Local energies for the quantum dimer model on a graph of ten sites and 17 bonds

The bonds ⟨ij⟩ are 1–2, 1–3, 2–3, 2–4, 3–4, 3–5, 3–6, 4–6, 5–6, 5–7, 6–7, 6–8, 7–8, 7–9, 7–10, 8–10, 9–10. The states are the coverings of all sites by disjoint bonds. Each way of re-pairing two dimers has amplitude −t, and adds v to the energy of the covering that allows it. Enclose the lowest eigenvalue E₀ for
  (a) t = 1; v = −2
  (b) t = 3; v = −2
  (c) t = 1; v = 2

Bounds are rounded outwards (lower ones down, upper ones up). Percentages come from the rounded numbers as printed.

(a) No off-diagonal element is positive, so by Perron–Frobenius some ground state is nonnegative and has every symmetry. Up to the site permutation (1 9)(2 10)(3 7)(4 8), the amplitudes (with their weights) are ψ₁ on [1–2 3–4 5–6 7–8 9–10] (1), ψ₂ on [1–2 3–4 5–6 7–9 8–10] (2), ψ₃ on [1–2 3–4 5–7 6–8 9–10] (2), ψ₄ on [1–2 3–5 4–6 7–9 8–10] (2), ψ₅ on [1–3 2–4 5–6 7–9 8–10] (1). The weight w counts the configurations that share an amplitude. H is symmetric for the squared norm Σ wψ², and ⟨H⟩ = Σ wψ(Hψ)/Σ wψ². On the amplitudes, H acts as
  (Hψ)₁ = −8ψ₁ − 2ψ₂ − 2ψ₃
  (Hψ)₂ = −ψ₁ − 6ψ₂ − ψ₄ − ψ₅
  (Hψ)₃ = −ψ₁ − 4ψ₃ − ψ₄
  (Hψ)₄ = −ψ₂ − ψ₃ − 4ψ₄
  (Hψ)₅ = −2ψ₂ − 4ψ₅
The row sums are −12, −9, −6, −6, −6, so E₀ ≥ −12 (Gershgorin).

For any positive ψ, the lowest level is a weighted average of the entry-by-entry ratios Hψ/ψ, as the overlap of ψ with that nonnegative ground state shows. So the least ratio is a lower bound (Barta), while ⟨H⟩ is an upper bound. ψ = (4, 2, 1, 1, 1) gives Hψ = (−38, −18, −9, −7, −8), with ratios −9.5, −9, −9, −7, −8. The least gives E₀ ≥ −19/2 = −9.5, and ⟨H⟩ = (−152 − 72 − 18 − 14 − 8)/(16 + 8 + 2 + 2 + 1) = −264/29 ≤ −9.1034.

ψ = (17, 7, 4, 3, 3) gives Hψ = (−158, −65, −36, −23, −26), with ratios of about −9.29, −9.29, −9, −7.67, −8.67. The least gives E₀ ≥ −158/17 ≥ −9.2942, and ⟨H⟩ = (−2686 − 910 − 288 − 138 − 78)/(289 + 98 + 32 + 18 + 9) = −2050/223 ≤ −9.1928.

ψ = (88, 35, 19, 11, 14) gives Hψ = (−812, −323, −175, −98, −126), with ratios of about −9.23, −9.23, −9.21, −8.91, −9. The least gives E₀ ≥ −323/35 ≥ −9.2286, and ⟨H⟩ = (−71456 − 22610 − 6650 − 2156 − 1764)/(7744 + 2450 + 722 + 242 + 196) = −7474/811 ≤ −9.2157.

Hence −9.2286 ≤ E₀ ≤ −9.2157, a gap of 1.1% of the trial energy's depth below the best unsymmetrized configuration (at −8). Numerically (uncertified) E₀ ≈ −9.2164, so the lower bound has 95% of the slack.

(b) Now
  (Hψ)₁ = −8ψ₁ − 6ψ₂ − 6ψ₃
  (Hψ)₂ = −3ψ₁ − 6ψ₂ − 3ψ₄ − 3ψ₅
  (Hψ)₃ = −3ψ₁ − 4ψ₃ − 3ψ₄
  (Hψ)₄ = −3ψ₂ − 3ψ₃ − 4ψ₄
  (Hψ)₅ = −6ψ₂ − 4ψ₅
The row sums are −20, −15, −10, −10, −10, so E₀ ≥ −20.

ψ = (5, 3, 2, 2, 2) gives Hψ = (−70, −45, −29, −23, −26), with ratios −14, −15, −14.5, −11.5, −13. The least gives E₀ ≥ −15, and ⟨H⟩ = (−350 − 270 − 116 − 92 − 52)/(25 + 18 + 8 + 8 + 4) = −880/63 ≤ −13.9682.

ψ = (13, 8, 5, 4, 5) gives Hψ = (−182, −114, −71, −55, −68), with ratios −14, −14.25, −14.2, −13.75, −13.6. The least gives E₀ ≥ −57/4 = −14.25, and ⟨H⟩ = (−2366 − 1824 − 710 − 440 − 340)/(169 + 128 + 50 + 32 + 25) = −1420/101 ≤ −14.0594.

ψ = (72, 45, 28, 22, 27) gives Hψ = (−1014, −633, −394, −307, −378), with ratios of about −14.08, −14.07, −14.07, −13.95, −14. The least gives E₀ ≥ −169/12 ≥ −14.0834, and ⟨H⟩ = (−73008 − 56970 − 22064 − 13508 − 10206)/(5184 + 4050 + 1568 + 968 + 729) ≤ −14.0616.

Hence −14.0834 ≤ E₀ ≤ −14.0616, a gap of 0.36% of the trial energy's depth below the best unsymmetrized configuration (at −8). Numerically E₀ ≈ −14.0618, so the lower bound has over 99% of the slack.

(c) Now
  (Hψ)₁ = 8ψ₁ − 2ψ₂ − 2ψ₃
  (Hψ)₂ = −ψ₁ + 6ψ₂ − ψ₄ − ψ₅
  (Hψ)₃ = −ψ₁ + 4ψ₃ − ψ₄
  (Hψ)₄ = −ψ₂ − ψ₃ + 4ψ₄
  (Hψ)₅ = −2ψ₂ + 4ψ₅
The row sums are 4, 3, 2, 2, 2, so E₀ ≥ 2.

ψ = (3, 3, 4, 4, 4) gives Hψ = (10, 7, 9, 9, 10), with ratios of about 3.33, 2.33, 2.25, 2.25, 2.5. The least gives E₀ ≥ 9/4 = 2.25, and ⟨H⟩ = (30 + 42 + 72 + 72 + 40)/(9 + 18 + 32 + 32 + 16) = 256/107 ≤ 2.3926.

ψ = (9, 10, 15, 15, 12) gives Hψ = (22, 24, 36, 35, 28), with ratios of about 2.44, 2.4, 2.4, 2.33, 2.33. The least gives E₀ ≥ 7/3 ≥ 2.3333, and ⟨H⟩ = (198 + 480 + 1080 + 1050 + 336)/(81 + 200 + 450 + 450 + 144) = 3144/1325 ≤ 2.3729.

ψ = (36, 41, 60, 62, 51) gives Hψ = (86, 97, 142, 147, 122), with ratios of about 2.39, 2.37, 2.37, 2.37, 2.39. The least gives E₀ ≥ 97/41 ≥ 2.3658, and ⟨H⟩ = (3096 + 7954 + 17040 + 18228 + 6222)/(1296 + 3362 + 7200 + 7688 + 2601) ≤ 2.3724.

Hence 2.3658 ≤ E₀ ≤ 2.3724, a gap of 0.41% of the trial energy's depth below the best unsymmetrized configuration (at 4). Numerically E₀ ≈ 2.37229, so the lower bound has 98% of the slack.